Sturmian bounds for He₂H₂⁵⁺ as a rectangle

Nuclei 1,2 (charge 1) are at height z = 1.2, 0.6 from the z axis, at azimuths 0° and 180°; nuclei 3,4 (charge 2) are at height z = −1.2, 0.6 from the z axis, at azimuths 0° and 180°. They are held fixed. An electron in ℝ³, at distances r₁, …, r₄ from them, has H = −½Δ − 1/r₁ − 1/r₂ − 2/r₃ − 2/r₄ in atomic units. We enclose its ground energy E.

Bounds are rounded outwards (lower ones down, upper ones up), and the ratios Mv/v up for E's lower bound and down for its upper one. Gaps and percentages of −E come from the printed bounds.

The point group C₂v makes the sites within {1,2} and {3,4} equivalent. The table gives the distances Rᵢⱼ, the potential of the other charges Zⱼ, and ⟨H⟩ (rounded up) in each nucleus's own 1s orbital. Distances, overlaps and matrices are shown rounded, but used unrounded.
site | to 1 | to 2 | to 3 | to 4 | Σ Zⱼ/Rᵢⱼ | 1s energy
1 | 0 | 1.2 | 2.4 | 2.68 | 2.41 | −2.70
3 | 2.4 | 2.68 | 0 | 1.2 | 2.46 | −4.40
Site 3 gives E ≤ −4.40, and merging all 6 units of charge gives E ≥ −18.

In the inner product of −½Δ + k²/2, k/rᵢ = Σₙ Pᵢₙ/n, where Pᵢₙ projects on the n² Sturmians of shell n about site i (hydrogen orbitals, all with exponent k). So H ≥ −k²/2 exactly when K = Σ ZᵢPᵢₙ/n is at most k (Birman–Schwinger). Past shell N, replacing 1/n by 1/(N+1) raises K and gives a lower bound on E, while replacing it by 0 gives an upper bound. As Σₙ Pᵢₙ = 1, either leaves a finite matrix.

For N = 1, K ≤ 3 + ½Σ ZᵢPᵢ₁, and that sum's nonzero eigenvalues are those of Mᵢⱼ = S(Rᵢⱼ)Zⱼ, with the overlap S(R) = (1+kR)e^(−kR). For a positive v, the top one lies between the least and greatest (Mv)ᵢ/vᵢ (Collatz–Wielandt). At k = 4.1, S(1.2) = 0.043, S(2.4) = 0.00058 and the rest are under 0.0005. Here are M, with its columns summed over equivalent sites, and a v:
M | 1,2 | 3,4 | v | Mv/v
1 | 1.043 | 0.002 | 1 | 1.045
3 | 0.001 | 2.086 | 1 | 2.088
So K ≤ 3 + 2.088/2 ≤ 4.1, and E ≥ −8.405.
For the upper bound, K ≥ Σ ZᵢPᵢ₁. At k = 2.4, S(1.2) = 0.218, S(2.4) = 0.021 and S(2.68) = 0.012. With v = 1 on {3,4} alone the least ratio is 2.435. So K reaches 2.435 ≥ 2.4, and E ≤ −2.88.

More shells, with k tuned, give these bounds in interval arithmetic. Only functions invariant under C₂v are needed, as the ground state is positive.
N | functions | tail 6/(N+1) | lower | upper | gap/(−E) | time
1 | 2 | 3 | −8.19 | −2.94 | 108% | 70 ms
2 | 8 | 2 | −6.05 | −3.65 | 49% | 50 ms
3 | 20 | 3/2 | −5.38 | −4.06 | 27% | 40 ms
4 | 40 | 6/5 | −5.10 | −4.34 | 16% | 60 ms
6 | 112 | 6/7 | −4.94 | −4.72 | 4.5% | 80 ms
8 | 240 | 2/3 | −4.894 | −4.805 | 1.8% | 0.2 s
12 | 728 | 6/13 | −4.872 | −4.840 | 0.66% | 1.8 s
16 | 1632 | 6/17 | −4.866 | −4.850 | 0.33% | 8.0 s
17 | 1938 | 1/3 | −4.865 | −4.851 | 0.29% | 10 s
From N = 8 to 17 the gap falls like N^−2.5. The upper bound passes site 3's −4.40 by N = 6. An uncertified Ritz calculation in 226 Gaussians gives −4.860.

A cut only misprices the weight beyond it. Here, uncertified, are the N = 17 trial state's weights ⟨Pᵢₙ⟩ in percent, the Gaussians' ⟨1/rᵢ⟩ = −∂E/∂Zᵢ, and the same derivative of the N = 2 lower bound.
site | n=1 | 2 | 3 | 4 | 5 | 6 | 7 | n>7 | ⟨1/rᵢ⟩ | at N=2
1 | 0.1 | 0.7 | 4.4 | 16.6 | 29.4 | 21.2 | 7.9 | 19.7 | 0.409 | 1.01
3 | 49.1 | 25.2 | 15.3 | 4.5 | 2.0 | 1.0 | 0.7 | 2.2 | 1.54 | 2.13
So ⟨−½Δ⟩ ≈ −4.860 + 2×0.409 + 4×1.54 ≈ 2.1. Cutting only some sites from 12 shells to 2 drops the lower bound from −4.872 to −5.678 for {1,2} (17% of −E) and −5.064 for {3,4} (4.0%).

Taking one nucleus away, with the others fixed, releases its repulsion less the rise in E:
removed | N | new E | repulsion lost | net energy released
1 | 12 | [−4.463, −4.442] | [2.412, 2.413] | [1.989, 2.025]
3 | 12 | [−2.825, −2.792] | [4.912, 4.913] | [2.839, 2.887]
Losing nucleus 3 provably releases most among these.